Certifying the spin gap of squaric acid in the Pariser–Parr–Pople model

The molecule is C₄H₂O₄, with the SMILES O=C1C(O)=C(O)C1=O. Its eight heavy atoms, numbered in that order, have one π orbital each, and the eight bonds are 1–2–3–4, 5–6, 7–8, 2–7, 3–5 and 5–7. The Hamiltonian is H = −t Σ hᵢⱼ + Σ εᵢnᵢ + U Σ nᵢ↑nᵢ↓ + Σ Vᵢⱼ(nᵢ − zᵢ)(nⱼ − zⱼ), where hᵢⱼ = Σσ (c†ᵢσ cⱼσ + h.c.) hops along a bond. Here t = 2.4 eV and U = 11.26 eV. The site energy εᵢ is −4 eV on oxygens 1 and 8, −12 eV on oxygens 4 and 6, and 0 elsewhere. The core charge zᵢ is 2 on atoms 4 and 6, and 1 elsewhere. The geometry is idealized as flat, with bonds of 1.4 Å, regular rings and radial bonds from the rings. The last sum has each pair of atoms once. At r Å apart, Vᵢⱼ is Ohno's form U/√(1 + (Ur/14.4)²) rounded to 0.01 eV, which at the shortest distances gives 7.59 eV at 1.40 Å, 6.11 eV at 1.98 Å and 4.99 eV at 2.59 Å.

For 10 π electrons in this finite lattice model, E(S) is the lowest energy with total spin S. Which spin lies lowest, and by how much?

Bounds are rounded outwards (lower ones down, upper ones up). Gaps and percentages come from the rounded numbers.

The Hückel levels are −12.600, −12.400, −6.208, −4.877, −2.838, 0.796, 0.847 and 5.281 eV, so 10 free electrons close a shell below a gap of 3.634 eV. Atom by atom, the frontier orbitals are (0.45, −0.22, −0.49, 0.13, −0.49, 0.13, −0.22, 0.45) at −2.838 eV and (0.22, −0.43, −0.51, 0.09, 0.51, −0.09, 0.43, −0.22) at 0.796 eV.

S | multiplets | free electrons | E(S) ≤ (numerical eigenvector)
0 | 1,176 | −77.85 | −49.188
1 | 1,512 | −74.21 | −47.407
2 | 420 | −68.49 | −43.813
3 | 28 | −57.00 | −36.082

The trial states suggest Δ = E(1) − E(0) ≈ 1.781 eV, but a positive lower bound on Δ needs a lower bound on E(1) above −49.188 eV. We minimize ⟨H⟩ over moments for which ⟨A†B⟩ is a positive semidefinite matrix, and verify the dual solution in interval arithmetic. The sector enters as ⟨A†Z⟩ = 0 for Z = Σnᵢ − 10 and the total Sᶻ − S and S⁺, which annihilate a multiplet's top state. Moments are averaged over the symmetry (1↔8, 2↔7, 3↔5, 4↔6). Rung 0 draws A and B from 1, cᵢσ, nᵢ, nᵢ↑nᵢ↓, cᵢ↑cᵢ↓ and the spins Sᵢ, and each later rung adds a family, all together with adjoints, spin-rotated images and i ↔ j.

rung | added | moments | seconds | E(0) ≥ | E(1) ≥ | Δ ≥ | Δ ≤
0 | – | 116 and 208 | 0.2 | −53.222 | −50.918 | −1.730 | 5.815
1 | nᵢ↓cᵢ↑ on the 8 atoms | 160 and 296 | 0.3 | −52.071 | −50.133 | −0.945 | 4.664
2 | c†c and cc on all 28 pairs (the D, Q and G conditions) | 724 and 1796 | 26 | −49.284 | −47.471 | 1.717 | 1.877
3 | Sᶻᵢcⱼ↑ + S⁻ᵢcⱼ↓ on the 8 bonds | 825 and 1998 | 29 | −49.283 | −47.471 | 1.717 | 1.876
4 | nᵢcⱼ↑ on the 8 bonds | 999 and 2360 | 36 | −49.269 | −47.467 | 1.721 | 1.862
5 | c†ⱼ↓cᵢ↑cᵢ↓ on the 8 bonds | 1236 and 2836 | 46 | −49.259 | −47.464 | 1.724 | 1.852
6 | Sᶻᵢcₖ↑ + S⁻ᵢcₖ↓ on the 10 pairs i, k two bonds apart | 1619 and 3686 | 65 | −49.246 | −47.461 | 1.727 | 1.839

Rung 2 is the first to prove Δ > 0, and the last bracket is 6.3% as wide as the expected gap. For the other spins, rung 0 without the condition on S⁺ gives E(S) ≥ −46.839 eV for all S ≥ 2. So the ground state is a singlet, and these bounds put every other spin at least 1.727 eV higher. Here the sectors are small enough for verified Cholesky factorizations of H − E. With the numerical eigenvectors they give −49.1889 ≤ E(0) ≤ −49.1888 eV and −47.4078 ≤ E(1) ≤ −47.4077 eV, so 1.7810 ≤ Δ ≤ 1.7812 eV. The differences of each rung's two lower bounds, 1.938, 1.813, 1.812, 1.802, 1.795 and 1.785 eV from rung 1 on, are only estimates. At rung 3, a rotation-invariant mixture with only ⟨S²⟩ ≥ 2 has 825 moments and gives E(1) ≥ −47.714 eV, a loss of 0.243 eV. Keeping Sᶻ = 1 but dropping the condition on S⁺ gives −47.472 eV, a loss of 0.001 eV.

Some uncertified moments at rung 6, beside the symmetry-averaged trial states', are:

moment | S = 0, optimum | S = 0, trial | S = 1, optimum | S = 1, trial
⟨Sᶻ₁⟩ | 0.000 | 0.000 | 0.135 | 0.133
⟨Sᶻ₂⟩ | 0.000 | 0.000 | 0.013 | 0.011
⟨Sᶻ₃⟩ | 0.000 | 0.000 | 0.252 | 0.256
⟨Sᶻ₄⟩ | 0.000 | 0.000 | 0.100 | 0.100
⟨h₁₂⟩ | 1.542 | 1.552 | 1.388 | 1.403
⟨h₂₃⟩ | 0.743 | 0.743 | 0.989 | 0.993
⟨h₂₇⟩ | 0.562 | 0.548 | 0.428 | 0.415
⟨h₃₄⟩ | 0.786 | 0.780 | 0.855 | 0.855
⟨h₃₅⟩ | 1.258 | 1.272 | 0.339 | 0.322
electrons per orbital at −4.877 | 1.918 | 1.920 | 1.902 | 1.908
electrons per orbital at −2.838 | 1.750 | 1.758 | 1.081 | 1.075
electrons per orbital at 0.796 | 0.204 | 0.196 | 0.984 | 0.992
electrons per orbital at 0.847 | 0.233 | 0.224 | 0.183 | 0.169